Smearing bounds for an electron gas in four bands

Point charges Z fill space on a rigid background of charge density −3/(4πr_s³), with Coulomb forces, in Hartree units. We bound the ground-state energy per particle, ε, at r_s = 0.3, 0.8, 6 and 40.

Species | Fixed share | Z | Principal masses | Statistics
A | 0.1 | 1 | 1, 1, 2 | Fermi, two flavours
B | 0.3 | 1 | 2, 2, 40 | Fermi, eight flavours
C | 0.4 | 1 | 5, 5, 100 | Fermi, two flavours
D | 0.2 | 1 | 8, 8, 16 | Fermi, twelve flavours

Bounds are rounded outwards (lower ones down, upper ones up), and each species' trial energy is rounded up. Gaps come from the printed numbers.

Following Lieb and Narnhofer, smear each charge over a radius R, with a share Q(y) of it within yR. By Newton's theorem that lowers the repulsion, and with the self-energies Z²α/R added the electrostatic energy is positive. Here α = (1 + ∫₀¹Q²/y² dy)/2. The background costs ZβR²/(2r_s³) more, with β = ∫₀¹y² dQ. The best R = r_s∛(Zα/β) bounds the potential energy by −cZ^(5/3)/r_s, where c = (3/2)∛(α²β).

(a) The density ∝ y(1 + 5y²)(1 − y) has Q = (105/71)y⁴ − (84/71)y⁵ + (350/71)y⁶ − (300/71)y⁷, so Q²/y² = (11025/5041)y⁶ − (17640/5041)y⁷ + (80556/5041)y⁸ − (121800/5041)y⁹ + (172900/5041)y¹⁰ − (210000/5041)y¹¹ + (90000/5041)y¹². Then 2α = 1 + 1575/5041 − 2205/5041 + 26852/15123 − 12180/5041 + 172900/55451 − 17500/5041 + 90000/65533 = 2712535/2162589, and β = 70/71 − 60/71 + 525/142 − 700/213 = 235/426. So ∛(α/β) = 1.044 and c ≤ 0.9014.

(b) The density ∝ y²(1 − y²) has Q = (7/2)y⁵ − (5/2)y⁷, so Q²/y² = (49/4)y⁸ − (35/2)y¹⁰ + (25/4)y¹². Then 2α = 1 + 49/36 − 35/22 + 25/52 = 1610/1287, and β = 5/2 − 35/18 = 5/9. So ∛(α/β) = 1.040 and c ≤ 0.9019.

(c) The density ∝ y(1 + 5y³)(1 − y⁴) has Q = (154/237)y⁴ + (440/237)y⁷ − (77/237)y⁸ − (280/237)y¹¹, so Q²/y² = (23716/56169)y⁶ + (135520/56169)y⁹ − (23716/56169)y¹⁰ + (193600/56169)y¹² − (154000/56169)y¹³ + (5929/56169)y¹⁴ − (246400/56169)y¹⁶ + (43120/56169)y¹⁷ + (78400/56169)y²⁰. Then 2α = 1 + 3388/56169 + 13552/56169 − 2156/56169 + 193600/730197 − 11000/56169 + 5929/842535 − 246400/954873 + 21560/505521 + 11200/168507 = 665075312/558600705, and β = 308/711 + 3080/2133 − 308/1185 − 3080/3081 = 85624/138645. So ∛(α/β) = 0.9878 and c ≤ 0.9040.

The uniform ball has α = β = 3/5 and c = 9/10, the best of these. Ideal Fermi seas, with the masses' geometric mean, bound the kinetic energy by (0.1 × 0.18894 + 0.3 × 0.036197 + 0.4 × 0.044198 + 0.2 × 0.011354)/r_s² = 0.049703/r_s². From above, fermions take the best of a Fermi sea, a polarized one and a polarized determinant of Gaussians on a bcc lattice. The species are either mixed but independent, or apart in neutral domains, and the table has each one's energy per particle.

r_s | 0.3 | 0.8 | 6 | 40
ε ≥, (a) | −2.453 | −1.050 | −0.1489 | −0.02251
ε ≥, (b) | −2.455 | −1.050 | −0.1490 | −0.02252
ε ≥, (c) | −2.462 | −1.053 | −0.1493 | −0.02257
ε ≥, uniform balls | −2.448 | −1.048 | −0.1487 | −0.02247
A mixed | 1.398 (sea) | 0.033 (sea) | −0.0400 (crystal) | −0.00868 (crystal)
B mixed | −0.137 (sea) | −0.178 (polarized) | −0.0672 (crystal) | −0.01309 (crystal)
C mixed | −0.451 (sea) | −0.335 (polarized) | −0.0861 (crystal) | −0.01511 (crystal)
D mixed | −0.452 (polarized) | −0.353 (crystal) | −0.0725 (crystal) | −0.01224 (crystal)
ε ≤, mixed | −0.172 | −0.254 | −0.0731 | −0.01328
A apart | 8.234 (sea) | 0.804 (sea) | −0.0565 (polarized) | −0.01697 (crystal)
B apart | 0.092 (sea) | −0.176 (sea) | −0.0899 (crystal) | −0.01892 (crystal)
C apart | −0.374 (sea) | −0.402 (polarized) | −0.1116 (crystal) | −0.02019 (crystal)
D apart | −0.462 (sea) | −0.442 (crystal) | −0.1163 (crystal) | −0.02048 (crystal)
ε ≤, apart | 0.609 | −0.221 | −0.1005 | −0.01954
best gap/(0.9/r_s) | 76% | 71% | 32% | 13%